Choosing moments to bound the energy of a seven-site cluster with 10 bonds in the extended Hubbard model

The seven sites have one orbital each, and the 10 bonds are 1–2–3–4–5–6, 1–3, 1–4, 1–5, 1–7 and 3–7. The Hamiltonian is H = −t Σ hᵢⱼ + U Σ nᵢ↑nᵢ↓ + V Σ (nᵢ − 1)(nⱼ − 1), where hᵢⱼ = Σσ (c†ᵢσ cⱼσ + h.c.) hops along a bond. Here t = −1, U = 4 and V = 1 on the bonds, so energies are in units of |t|.

E₀ is the lowest energy of this finite lattice model with seven electrons. Which of 11 families of constraints raise a lower bound on it most cheaply?

Bounds are rounded outwards (lower ones down, upper ones up), and in the table of candidates, shares between 1.5% and 2% are rounded down. Unless stated otherwise, gaps and percentages come from the printed numbers.

The one-electron levels are −2, −1.768, −0.723, 0 (twice), 1.182 and 3.310, so seven free electrons leave an open shell, with one in the two orbitals at 0, at a total of −8.98. With the interaction, the best determinant found gives E₀ ≤ −4.231, and a Lanczos vector of spin 1/2 over 1225 determinants gives E₀ ≤ −4.763. Their difference, 0.532, serves as the correlation energy.

A ground state chosen with total Sᶻ = ½ makes the matrix ⟨A†B⟩ positive semidefinite for A, B in any list of operators, and has ⟨A†(Σnᵢ − 7)⟩ = ⟨A†(Sᶻ − ½)⟩ = 0, so the least ⟨H⟩ under these conditions is a lower bound. The first list has 1, cᵢσ, nᵢ, nᵢ↑nᵢ↓, cᵢ↑cᵢ↓, the spins Sᵢ and their adjoints. Averaging over the symmetry (2↔7) leaves 223 unknown moments, and the bound is −8.383. No state has the optimal moments found. They make site 5 empty, single and double with probabilities p₀ = 0.000, p₁ = 1.000 and p₂ = 0.000, for which Cauchy–Schwarz limits √(⟨h₁₅⟩² + ⟨h₄₅⟩² + ⟨h₅₆⟩²) to √(8p₁)(√p₀ + √p₂) = 0.00, yet they have √(0.825² + 1.018² + 1.357²) = 1.89.

At site 4 the equations of motion are
  [c₄↑, H] = c₁↑ + c₃↑ + c₅↑ + 4n₄↓c₄↑ + φc₄↑,
  [n₄↓c₄↑, H] = 4n₄↓c₄↑ + φn₄↓c₄↑ + (n₄↓c₁↑ − S⁻₄c₁↓ + c†₁↓c₄↑c₄↓) + (n₄↓c₃↑ − S⁻₄c₃↓ + c†₃↓c₄↑c₄↓) + (n₄↓c₅↑ − S⁻₄c₅↓ + c†₅↓c₄↑c₄↓),
where φ = (n₁ − 1) + (n₃ − 1) + (n₅ − 1) is the potential of the other sites.
They suggest some of these 11 candidates, each taken together with adjoints, spin-rotated images and i ↔ j:
- Hubbard operators: nᵢ↓cᵢ↑ on the 7 sites
- bond hops: c†ᵢσ cⱼσ′ on the 10 bonds
- bond pairs: cᵢσ cⱼσ′ on the 10 bonds
- spin-dressed electrons: Sᶻᵢcⱼ↑ + S⁻ᵢcⱼ↓ on the 10 bonds
- pair-dressed holes: c†ⱼ↓cᵢ↑cᵢ↓ on the 10 bonds
- spin twists: Sᵢ×Sⱼ on the 10 bonds
- distant charge dressings: nᵢcₖ↑ on the 8 pairs i, k two bonds apart
- distant pairs: cᵢσ cₖσ′ on the 8 pairs i, k two bonds apart
- two-site density matrices: ρ ⪰ 0 on the 10 bonds
- three-site density matrices: ρ ⪰ 0 on the 16 connected triples
- stationarity conditions: ⟨[H, A†B]⟩ = 0, true of any eigenstate, for A and B of the form cᵢ↑ or nᵢ↓cᵢ↑

Each round tries every candidate left. The table gives the share of the remaining gap that it closes, and in brackets the moments that it adds. Of those that close at least 2% and a third of the round's largest share, the best per added moment is kept. A row ends when its family is kept. We stop after six rounds. Figures for sets whose bounds aren't printed use unrounded values.

candidate | round 1 | round 2 | round 3 | round 4 | round 5 | round 6
Hubbard operators | 53% (94)
bond hops | 73% (530) | 50% (498) | 26% (444)
bond pairs | 37% (284) | 1% (252) | 1% (252) | 20% (98)
spin-dressed electrons | 0% (428) | 25% (498) | 42% (791) | 41% (673) | 36% (673) | 33% (651)
pair-dressed holes | 24% (346) | 7% (450) | 11% (696) | 8% (608) | 8% (576) | 8% (554)
spin twists | 0% (105) | 0% (105) | 0% (105) | 0.5% (345) | 1% (345) | 1% (345)
distant charge dressings | 7% (246) | 36% (298)
distant pairs | 4% (165) | 0% (143) | 0% (127) | 0.4% (75) | 16% (189)
two-site density matrices | 24% (48) | 11% (0) | 9% (0) | 10% (0) | 1.6% (0) | 1.5% (0)
three-site density matrices | 57% (1924) | 50% (1842) | 33% (1778) | 33% (1524) | 25% (1492) | 20% (1492)
stationarity conditions | 0% (122) | 0% (122) | 0.1% (104) | 1% (94) | 1% (90) | 1% (88)

round | added | moments | largest block | seconds for the kept set | E₀ ≥ | gap/correlation energy
1 | Hubbard operators | 317 | 17 | 0.1 | −6.448 | 317%
2 | distant charge dressings | 615 | 23 | 0.3 | −5.840 | 202%
3 | bond hops | 1059 | 49 | 1.1 | −5.559 | 150%
4 | bond pairs | 1157 | 49 | 1.3 | −5.399 | 120%
5 | distant pairs | 1346 | 49 | 2.2 | −5.299 | 101%
6 | spin-dressed electrons | 1997 | 49 | 4.3 | −5.122 | 67%

The spin-dressed electrons work together with the Hubbard operators: they raise the bound by under 0.001 in round 1, but by 0.429 in round 2. Once the Hubbard operators are in, the gain from bond pairs falls from 1.338 to 0.017. Leaving one family out of the final set multiplies its gap by 1.28 (Hubbard operators), 1.14 (distant charge dressings), 1.59 (bond hops), 1.30 (bond pairs), 1.14 (distant pairs) and 1.49 (spin-dressed electrons).

Here are some uncertified moments of the optima found, beside the symmetry-averaged trial state's. Spin correlations are left out where the energy needn't fix them yet.

moment | round 1 | round 2 | round 6 | trial state
⟨n₁⟩ | 1.115 | 1.096 | 1.120 | 0.965
⟨n₂⟩ | 0.965 | 0.970 | 0.960 | 1.026
⟨n₃⟩ | 1.048 | 1.037 | 1.055 | 0.967
⟨n₄⟩ | 0.979 | 0.983 | 0.957 | 1.031
⟨n₅⟩ | 0.959 | 0.966 | 0.973 | 1.002
⟨n₁↑n₁↓⟩ | 0.212 | 0.179 | 0.230 | 0.110
⟨n₂↑n₂↓⟩ | 0.059 | 0.051 | 0.066 | 0.096
⟨n₃↑n₃↓⟩ | 0.158 | 0.129 | 0.172 | 0.096
⟨n₄↑n₄↓⟩ | 0.087 | 0.079 | 0.093 | 0.125
⟨n₅↑n₅↓⟩ | 0.143 | 0.131 | 0.131 | 0.148
⟨h₁₂⟩ | −0.749 | −0.706 | −0.709 | −0.769
⟨h₁₃⟩ | −0.695 | −0.676 | −0.653 | −0.183
⟨h₁₄⟩ | −0.657 | −0.632 | −0.572 | −0.468
⟨h₁₅⟩ | −0.797 | −0.756 | −0.785 | −0.607
⟨h₂₃⟩ | −0.844 | −0.797 | −0.739 | −0.755
⟨S₁·S₂⟩ | – | – | −0.156 | −0.320
⟨S₁·S₃⟩ | – | – | −0.044 | 0.120
⟨S₁·S₄⟩ | – | – | −0.044 | −0.088
⟨S₁·S₅⟩ | – | – | −0.120 | −0.067

The mean occupations per one-electron orbital, each rounded on its own, are:

level | round 1 | round 2 | round 6 | trial state
−2.000 | 1.943 | 1.853 | 1.854 | 1.877
−1.768 | 1.920 | 1.866 | 1.863 | 1.741
−0.723 | 1.391 | 1.387 | 1.377 | 1.084
0.000 | 0.830 | 0.874 | 0.832 | 1.002
1.182 | 0.077 | 0.122 | 0.174 | 0.210
3.310 | 0.010 | 0.024 | 0.068 | 0.085

With the multipliers checked in interval arithmetic, the families kept give −5.122 ≤ E₀ ≤ −4.763. For other values of V, here is the bracket with the first list and Hubbard operators, and the share of it that one more family closes. Families that would need 1800 moments or more in the original model are left out.

V | 0 | 0.5 | 2 | 4
E₀ ≤ | −4.159 | −4.444 | −5.766 | −11.731
E₀ ≥ | −5.261 | −5.805 | −8.269 | −15.512
bond hops | 24% | 39% | 67% | 66%
bond pairs | 0% | 1% | 3% | 11%
spin-dressed electrons | 62% | 43% | 3% | 5%
pair-dressed holes | 8% | 9% | 2% | 14%
spin twists | 0% | 0% | 0% | 0%
distant charge dressings | 3% | 22% | 49% | 42%
distant pairs | 0% | 0% | 0% | 0%
two-site density matrices | 6% | 10% | 11% | 16%
stationarity conditions | 0.2% | 0% | 0% | 0%